A triangle in the magnetic field B = 0.8

The vertices are (0, 0), (7, 3) and (3, 7). Bound the lowest eigenvalue λ₁ of the continuum (−i∇ − A)², with curl A = B and hard walls.

Bounds, including that on |A|, are rounded outwards (lower ones down, upper ones up). Percentages come from the printed bounds.

The flux is 0.8×20/2π = 2.55 quanta. Take A = B(0.1x − 0.5y + 1.3, 0.5x − 0.1y − 1.3).

corner | A/B | squared
(0, 0) | (1.3, −1.3) | 3.38
(7, 3) | (0.5, 1.9) | 3.86
(3, 7) | (−1.9, −0.5) | 3.86

So |A| ≤ 1.97B, and by the triangle inequality no √λₙ moves faster than 1.97 per unit of B. If the bound so carried for level n exceeds Ritz value n − 1, Lehmann–Goerisch restores tight lower bounds below n. Each step thus spends at least one level. At B = 0, where Lehmann–Goerisch starts the chain from Liu's bound on a higher level, 1.1786 ≤ λ₁ ≤ 1.1787. Each row carries one bound to the next field, checks it against the Ritz value below it, and encloses λ₁ there.

at the old B | new B | carried bound | Ritz | λ₁
λ₂₀ ≥ 16.52 | 0.045 | (√16.52 − 0.08865)² ≥ 15.80 | λ₁₉ ≤ 15.61 | 1.179 to 1.180
λ₁₉ ≥ 15.46 | 0.09 | (√15.46 − 0.08865)² ≥ 14.77 | λ₁₈ ≤ 14.65 | 1.180 to 1.181
λ₁₈ ≥ 14.51 | 0.135 | (√14.51 − 0.08865)² ≥ 13.84 | λ₁₇ ≤ 13.75 | 1.183 to 1.184
λ₁₇ ≥ 13.66 | 0.16 | (√13.66 − 0.04925)² ≥ 13.29 | λ₁₆ ≤ 13.21 | 1.185 to 1.186
λ₁₆ ≥ 13.09 | 0.18 | (√13.09 − 0.0394)² ≥ 12.80 | λ₁₅ ≤ 12.70 | 1.187 to 1.188
λ₁₅ ≥ 12.65 | 0.225 | (√12.65 − 0.08865)² ≥ 12.02 | λ₁₄ ≤ 11.97 | 1.192 to 1.193
λ₁₄ ≥ 11.88 | 0.255 | (√11.88 − 0.0591)² ≥ 11.47 | λ₁₃ ≤ 11.38 | 1.196 to 1.197
λ₁₃ ≥ 11.35 | 0.33 | (√11.35 − 0.14775)² ≥ 10.37 | λ₁₂ ≤ 10.32 | 1.207 to 1.208
λ₁₂ ≥ 10.25 | 0.39 | (√10.25 − 0.1182)² ≥ 9.507 | λ₁₁ ≤ 9.442 | 1.219 to 1.220
λ₁₁ ≥ 9.427 | 0.44 | (√9.427 − 0.0985)² ≥ 8.831 | λ₁₀ ≤ 8.762 | 1.230 to 1.231
λ₁₀ ≥ 8.749 | 0.48 | (√8.749 − 0.0788)² ≥ 8.289 | λ₉ ≤ 8.245 | 1.239 to 1.240
λ₉ ≥ 8.234 | 0.56 | (√8.234 − 0.1576)² ≥ 7.354 | λ₈ ≤ 7.278 | 1.261 to 1.262
λ₈ ≥ 7.272 | 0.615 | (√7.272 − 0.10835)² ≥ 6.699 | λ₇ ≤ 6.617 | 1.278 to 1.279
λ₇ ≥ 6.614 | 0.7 | (√6.614 − 0.16745)² ≥ 5.780 | λ₆ ≤ 5.717 | 1.307 to 1.308
λ₆ ≥ 5.714 | 0.795 | (√5.714 − 0.18715)² ≥ 4.854 | λ₅ ≤ 4.796 | 1.343 to 1.344
λ₅ ≥ 4.795 | 0.8 | (√4.795 − 0.00985)² ≥ 4.751 | λ₄ ≤ 4.234 | 1.34596 to 1.34597

After 16 steps with 651 quintic functions (2.5 s), 1.34596 ≤ λ₁ ≤ 1.34597, a width of 0.0060% of the magnetic shift, which is about 1.34597 − 1.1786 = 0.16737. Also 2.290 ≤ λ₂ ≤ 2.291 and 3.208 ≤ λ₃ ≤ 3.209. The Landau bound λ₁ ≥ B reaches 59% of λ₁, and the diamagnetic bound, which is the field-free 1.1786, reaches 88%. Uncertified, the field-free state has the position covariance C ≈ [0.606, 0.110; 0.110, 0.606], so its shift B² det C/tr C ≈ 0.188 in the best linear gauge is 1.12 times the true one.